The 2sσ level of LiHe⁴⁺ at R = 5 bohr

An electron in ℝ³ has H = −½Δ − 3/r_A − 2/r_B in atomic units, with A and B fixed 5 apart. In ξ = (r_A+r_B)/5 and η = (r_B−r_A)/5, 2sσ has axial angular momentum m = 0, one node in ξ and no node in η. We enclose the 2sσ eigenvalue E.

Bounds are rounded outwards (lower ones down, upper ones up). Gaps and percentages come from the printed numbers, unless stated otherwise.

At R = 0 the level is the 2s state of charge 5, at −25/8. At large R, 2sσ becomes A's n = 2 parabolic state with n₁ = 1, n₂ = 0, at −9/8. The multipole series −9/8 − 2/R + 2/R² − 4/(3R³) estimates −1.4557, without proof.

With E = −(2/25)p², 2r_Ar_B(H−E) splits into
X = −∂(ξ²−1)∂ + p²(ξ²−1) − 25ξ on ξ > 1 and Y = −∂(1−η²)∂ + p²(1−η²) − 5η on |η| < 1.
Let α be X's second eigenvalue, and β Y's lowest. Both grow with p, and they cancel at the p of 2sσ. So any p and λ with α ≥ λ ≥ −β prove E ≥ −(2/25)p², and the reverse inequalities prove the reverse.

For a lower bound take p = 4.3 and λ = −3, and put ν = 25/2p = 125/43 and x = 8.6(ξ−1). Expand in Laguerre functions, f = e^(−x/2) Σ cₖLₖ(x). X is the diagonal 17.2(k+1/2) − ν(ν−1) − 25, plus D†D with D = x d/dx + x/2 − 82/43. D†D is a sum of squares that link neighbouring k. Dropping the squares that reach k ≥ 3 can only lower X + 3. It leaves a diagonal tail ≥ 32.6 and this form, exact in the proof and rounded here:
−18.94c₀² − 1.744c₁² + 15.46c₂² + (1.907c₀ + c₁)² + (0.9070c₁ + 2c₂)².
Gaussian elimination, here and below on the exact form, gives the pivots −15.3 (c₀), 0.317 (c₁), 9.06 (c₂). Each negative one counts an eigenvalue under λ, and with one negative pivot, α ≥ −3.

On series Σ (2l+1)uₗPₗ(η) of Legendre polynomials, Y − 3 has the form Σ [(2l+1)(l²+l−8)uₗ² + 5(l+1)(uₗ−uₗ₊₁)² + 18.49(l+1)(l+2)(uₗ−uₗ₊₂)²/(2l+3)]. Dropping the squares that reach l ≥ 6 leaves a tail ≥ 34 and this symmetric 6×6 band matrix:
l | diagonal | to l+1 | to l+2 | pivot
0 | 9.327 | −5 | −12.33 | 9.33
1 | 19.19 | −10 | −22.19 | 16.5
2 | 59.02 | −15 | −31.70 | 26.0
3 | 126.3 | −20 | −41.09 | 42.9
4 | 184.7 | −25 | – | 46.2
5 | 308.1 | – | – | 103
With no negative pivot, β ≥ 3 and E ≥ −(2/25)(4.3)² ≥ −1.480.

For an upper bound keep every square, but set the coefficients with k ≥ 3 or l ≥ 6 to zero, which can only raise α and β. At p = 4.25, λ = −3.2 and ν = 50/17, X + 3.2 gives
−19.01c₀² − 2.009c₁² + 14.99c₂² + (1.941c₀ + c₁)² + (0.9412c₁ + 2c₂)² + (−0.05882c₂)²,
with pivots −15.2 (c₀), 0.124 (c₁), −9.65 (c₂), so α < −3.2. Y − 3.2 gives Σ [(2l+1)(l²+l−8.2)uₗ² + 5(l+1)(uₗ−uₗ₊₁)² + 18.0625(l+1)(l+2)(uₗ−uₗ₊₂)²/(2l+3)], which is about −11 at (u₀, u₁, u₂, u₃, u₄, u₅) = (11, 8, 5, 2, 1, 0). So β < 3.2 and E < −1.445.

Keeping N Laguerre and L Legendre terms, and tuning p, gives these bounds on E. The spreads are the distances between the two bounds on α, and on β, at the true p.
N | L | α spread | β spread | lower | upper | gap/(−E) | time
0 | 0 | – | – | −2.41 | none | – | 7 ms
3 | 2 | 5×10⁻⁵ | 11 | −2.12 | −1.22 | 62% | 10 ms
3 | 4 | 5×10⁻⁵ | 3 | −1.65 | −1.43 | 15% | 10 ms
3 | 6 | 5×10⁻⁵ | 0.1 | −1.4654 | −1.4569 | 0.58% | 8 ms
3 | 8 | 5×10⁻⁵ | 0.001 | −1.457737 | −1.457642 | 0.0065% | 9 ms
3 | 10 | 5×10⁻⁵ | 6×10⁻⁶ | −1.4576515 | −1.4576478 | 0.00025% | 9 ms
4 | 12 | 3×10⁻⁷ | 1×10⁻⁸ | −1.457648542 | −1.457648521 | 1.4×10⁻⁶% | 80 ms
The first row, with no squares, solves 6p + 12.5/p − 156.25/p² = 30. With long cuts but one whole group of squares omitted, the bound is −1.98 without p²(1−η²) (36% too low), −1.58 without D†D (8.4% too low) and −1.505 without 5(1−η) (3.2% too low). The estimate −1.4557 was 0.13% too high.

Uncertified, the eigenfunctions of X and Y for 2sσ have ⟨ξ⟩ = 1.365, ⟨ξ²⟩ = 1.950, ⟨η⟩ = 0.876 and ⟨η²⟩ = 0.782. So ⟨1/r_A⟩ = (2/5)(1.365 + 0.876)/(1.950 − 0.782) = 0.767, ⟨1/r_B⟩ = (2/5)(1.365 − 0.876)/(1.950 − 0.782) = 0.167. Their unrounded values give ⟨−½Δ⟩ = 1.18 and, by the virial theorem, dE/dR = 0.056.

Changing B's charge at R = 5, cuts that reach a gap of 0.01% before rounding give:
Z_B | p | N | L | E
0 | 3.8 | 2 | 8 | [−1.1251, −1.1249]
0.5 | 3.9 | 3 | 8 | [−1.2078, −1.2076]
1 | 4.0 | 3 | 9 | [−1.2907, −1.2906]
1.5 | 4.1 | 3 | 8 | [−1.3741, −1.3739]
2 | 4.3 | 3 | 8 | [−1.4578, −1.4576]
2.5 | 4.4 | 3 | 8 | [−1.5418, −1.5416]
3 | 4.5 | 3 | 5 | [−1.6283, −1.6281]